A one-dimensional cluster A₂BC with contact forces

The real line holds two bosons A of mass 5, one particle B of mass 5 and one particle C of mass 2. H = Σpᵢ²/2mᵢ + Σgᵢⱼδ(xᵢ − xⱼ) over six pairs (ħ = 1), where g(AA) = −1, g(AB) = −4, g(AC) = −1 and g(BC) = 1. Is A₂BC stable, and where is the bottom E of its spectrum?

Decimal bounds, including those on the margin of stability, are rounded outwards (lower ones down, upper ones up). Percentages come from the printed bounds.

A pair of reduced mass μ has the cusp exp(−κ|x|), with κ = −μg: κ(AA) = 1 × 5/2 = 5/2, κ(AB) = 4 × 5/2 = 10, κ(AC) = 1 × 10/7 = 10/7 and κ(BC) = −1 × 10/7 = −10/7. So A₂ is bound at −½ × 5/2 × 1 = −5/4, AB is bound at −½ × 10 × 4 = −20 and AC is bound at −½ × 10/7 × 1 = −5/7.

Hall–Post: the internal kinetic energy is the sum of the pairs' relative ones with weights (mᵢ + mⱼ)/17, and each weight divides that pair's energy. Dropping the BC repulsion leaves E ≥ −(5/4)/(10/17) − 2 × 20/(10/17) − 2 × (5/7)/(7/17) = −28849/392 ≥ −73.5944.

Barta: E is at least the least Hψ/ψ of any positive ψ. The product ψ of the six cusps cancels every δ, and decays in each gap at the rate a = Σκ of the pairs spanning it. With vᵢ = −∂ᵢ ln ψ/mᵢ, the six orderings up to reflection have
ordering | a | v | Hψ/ψ = −Σ½mv² | probability, rounded to sum to 1
AABC | 195/14, 160/7, 10/7 | −39/14, −25/14, 30/7, 5/7 | −7605/392 − 3125/392 − 2250/49 − 25/49 = −14465/196 | 0.2172
AACB | 195/14, 160/7, 130/7 | −39/14, −25/14, 15/7, 26/7 | −7605/392 − 3125/392 − 225/49 − 1690/49 = −13025/196 | 0.0167
ABAC | 195/14, 25/2, 10/7 | −39/14, 2/7, 31/14, 5/7 | −7605/392 − 10/49 − 4805/392 − 25/49 = −6345/196 | 0.3971
ABCA | 195/14, 25/2, 195/14 | −39/14, 2/7, −5/7, 39/14 | −7605/392 − 10/49 − 25/49 − 7605/392 = −7745/196 | 0.0407
ACAB | 195/14, 25/2, 130/7 | −39/14, 5/7, −17/14, 26/7 | −7605/392 − 25/49 − 1445/392 − 1690/49 = −11385/196 | 0.0305
BAAC | 130/7, 25/2, 10/7 | −26/7, 17/14, 31/14, 5/7 | −1690/49 − 1445/392 − 4805/392 − 25/49 = −9985/196 | 0.2978
The least value, in AABC, proves E ≥ −14465/196 ≥ −73.8011. The probabilities go as 1/Πa, and averaging with their unrounded values gives E ≤ −48.5448.

The v need not be a gradient. Squaring ∂ᵢ + mᵢvᵢ proves E ≥ −max Σ½mv² whenever the separation speeds of two neighbours, before and after their exchange, add up to at least −2g: 2 for AA, 8 for AB, 2 for AC and −2 for BC. The optimum rounds to this, with v reversed and negated in mirror images.
ordering | v | Σ½mv²
AABC | −2.38, −1.38, 3.51, 0.65 | 50.14475
AACB | −2.49, −1.49, 2.24, 3.1 | 50.0931
ABAC | −3.28, −0.14, 2.97, 1.11 | 50.22935
ABCA | −3.14, 0.29, −0.71, 3.15 | 50.1696
ACAB | −2.6, 0.62, −1.11, 3.46 | 50.29365
BAAC | −3.7, 1.16, 2.16, 0.94 | 50.1366
In ABAC, for instance, AB has 3.14 + 4.86 = 8 with BAAC, BA has 3.11 + 4.89 = 8 with AABC and AC has −1.86 + 3.86 = 2 with ABCA. Hence E ≥ −50.29365.

For an upper bound, let the rate in a gap depend freely on the two groups that it separates: a = 14.4 for A–ABC, 18.8 for B–A₂C, 1.8 for C–A₂B, 20.7 for A₂–BC and 14.2 for AB–AC.
ordering | probability | v | Σ½mv² | contacts Σga
AABC | 0.2505 | −2.88, −1.26, 3.78, 0.9 | 61.24 | −14.4 − 82.8 + 1.8 = −95.4
AACB | 0.0240 | −2.88, −1.26, 0.95, 3.76 | 60.95 | −14.4 − 20.7 + 18.8 = −16.3
ABAC | 0.3652 | −2.88, 0.04, 2.48, 0.9 | 36.93 | −57.6 − 56.8 − 1.8 = −116.2
ABCA | 0.0456 | −2.88, 0.04, −0.1, 2.88 | 41.49 | −57.6 + 14.2 − 14.4 = −57.8
ACAB | 0.0350 | −2.88, 0.1, −0.92, 3.76 | 58.21 | −14.4 − 14.2 − 75.2 = −103.8
BAAC | 0.2797 | −3.76, 0.92, 2.48, 0.9 | 53.65 | −75.2 − 14.2 − 1.8 = −91.2
The unrounded entries give E ≤ −49.2799, and sums of 3, 8 and 24 such functions, with identical particles told apart and then symmetrized, give −49.3900, −49.5461 and −49.6031 (0.72 s).

Against E ≤ −49.6031, relative gaps are 48% for Hall–Post, 49% for Barta and 1.2% for the unrounded v, whose bound is −50.1754 (8 ms). Dropping the BC repulsion lowers that to −52.138. Uncertified, the optimum's multipliers (and the trial state) give probability 0.319 (0.353) to ABAC, 0.282 (0.277) to BAAC and 0.289 (0.268) to AABC, the trial state's three likeliest orderings, while ⟨δ⟩ is 7.33 (7.74) for AA, 11.37 (11.21) for AB, 1.72 (1.63) for AC and 1.39 (1.43) for BC.

The same bound on the fragments gives thresholds of at least −49.1927 for C + A₂B, −145/7 for AB + AC, at least −20.0242 for A + ABC, at least −3.5418 for B + A₂C and −5/4 for A₂ + BC. So A₂BC is stable, by at least 0.4104, or about 0.83% of |E|.